Lower bounds from spin-reflection positivity for a 2×3 ladder in the attractive Hubbard model

The six sites have one orbital each, and the seven bonds are 1–2–3, 4–5–6, 1–4, 2–5 and 3–6. The Hamiltonian is H = −t Σ hᵢⱼ + U Σ nᵢ↑nᵢ↓, where hᵢⱼ = Σσ (c†ᵢσ cⱼσ + h.c.) hops along a bond. Here t = 1 and U = −6, so energies are in units of t.

E(N) is the lowest energy of this finite lattice model with N electrons. We certify E(4) and its even neighbours.

Bounds are rounded outwards (lower ones down, upper ones up), unless marked ≈. Differences and percentages come from the printed numbers.

Every multiplet of 4 electrons has a state with two of each spin. Its amplitudes form a 15×15 matrix W, indexed by the up and down occupations a and b. H acts as L(W) = TW + WT + D∘W, where T is the one-body operator for two spinless fermions, ∘ multiplies entries and D(a, b) = −6a·b. So D is minus a Gram matrix.

Replacing a Hermitian W by |W| can't raise that term and changes no other, so some lowest state has W₀ ⪰ 0 (Lieb). If W ≻ 0 and L(W) ⪰ eW, then E(4) tr(W₀W) = tr(W₀L(W)) ≥ e tr(W₀W). This matrix form of Barta's bound needs only 15×15 factorizations for 225 amplitudes. The one-electron levels are ±2.414, ±1 and ±0.414. W = 1 has L(W) = 2T − 12, so the lowest two give e ≈ 2×(−3.414) − 12 = −18.828. The best determinant found gives −13.61781 and a converged Lanczos vector −14.39682. Errors below are measured from the latter, as shares of the correlation energy between the two, 0.77901.

The matrix exp(−βT) is a number-projected BCS state, and multiplying its entries by exp(−gD), a Gutzwiller factor, keeps it positive. With tr W² = 1 and δ = 10⁻⁷ added to the diagonal, the largest e and the Rayleigh quotient bracket E(4) (a dash is below −100):

β | g = 0 | g = 0.05 | g = 0.1 | g = 0.2 | g = 0.3
0.15 | [−16.4, −13.66] | [−16.9, −13.3] | [−17.4, −13.0] | [−18.0, −12.6] | [−18.4, −12.3]
0.3 | [−15.8, −14.22] | [−15.6, −14.06] | [−16.2, −13.76] | [−17.2, −13.1] | [−17.9, −12.6]
0.4 | [−22.6, −14.18] | [−14.88, −14.25] | [−15.6, −14.05] | [−16.8, −13.40] | [−17.6, −12.8]
0.7 | [−69, −13.40] | [−22.3, −14.13] | [−15.00, −14.350] | [−15.8, −13.91] | [−16.9, −13.2]
1.5 | [–, −11.8] | [−35, −13.1] | [−20.8, −13.98] | [−15.7, −14.20] | [−16.4, −13.59]
3 | [–, −11.2] | [−43, −12.5] | [−26, −13.53] | [−17.3, −14.12] | [−17.4, −13.66]

The best lower bound here, at β = 0.4 and g = 0.05, errs by 62%, and the best upper bound, at β = 0.7 and g = 0.1, by 6.0%. Lanczos vectors grown from W = 1 needn't be positive, so δ is tuned for their lower bounds.

steps | least eigenvalue of W | δ | E(4) ≥ | error | E(4) ≤ | error
4 | 0.07 | 0.03 | −14.92 | 67% | −14.320 | 9.9%
8 | 0.05 | 0.01 | −14.50 | 13% | −14.3944 | 0.31%
12 | 0.05 | 0.003 | −14.427 | 3.9% | −14.39665 | 0.022%
16 | 0.05 | 0.001 | −14.4060 | 1.2% | −14.39681 | 0.0013%

After 29 Lanczos steps, W's eigenvalues begin 0.629, 0.465, 0.307, 0.277 and 0.231. With δ = 10⁻⁷ it proves −14.39683 ≤ E(4) ≤ −14.39682, in <0.01 s. Other sectors go the same way.

N | size of W | free electrons | E(N) ≥ | E(N) ≤ | E(N) − E(N − 2)
2 | 6 | −4.828 | −7.6362 | −7.6361 | –
4 | 15 | −6.828 | −14.3969 | −14.3968 | [−6.7608, −6.7606]
6 | 20 | −7.656 | −20.7309 | −20.7308 | [−6.3341, −6.3339]
8 | 15 | −6.828 | −26.3969 | −26.3968 | [−5.6661, −5.6659]

So at N = 4 the next pair costs 0.4265 to 0.4269 more than the last, against 1.172 for free electrons.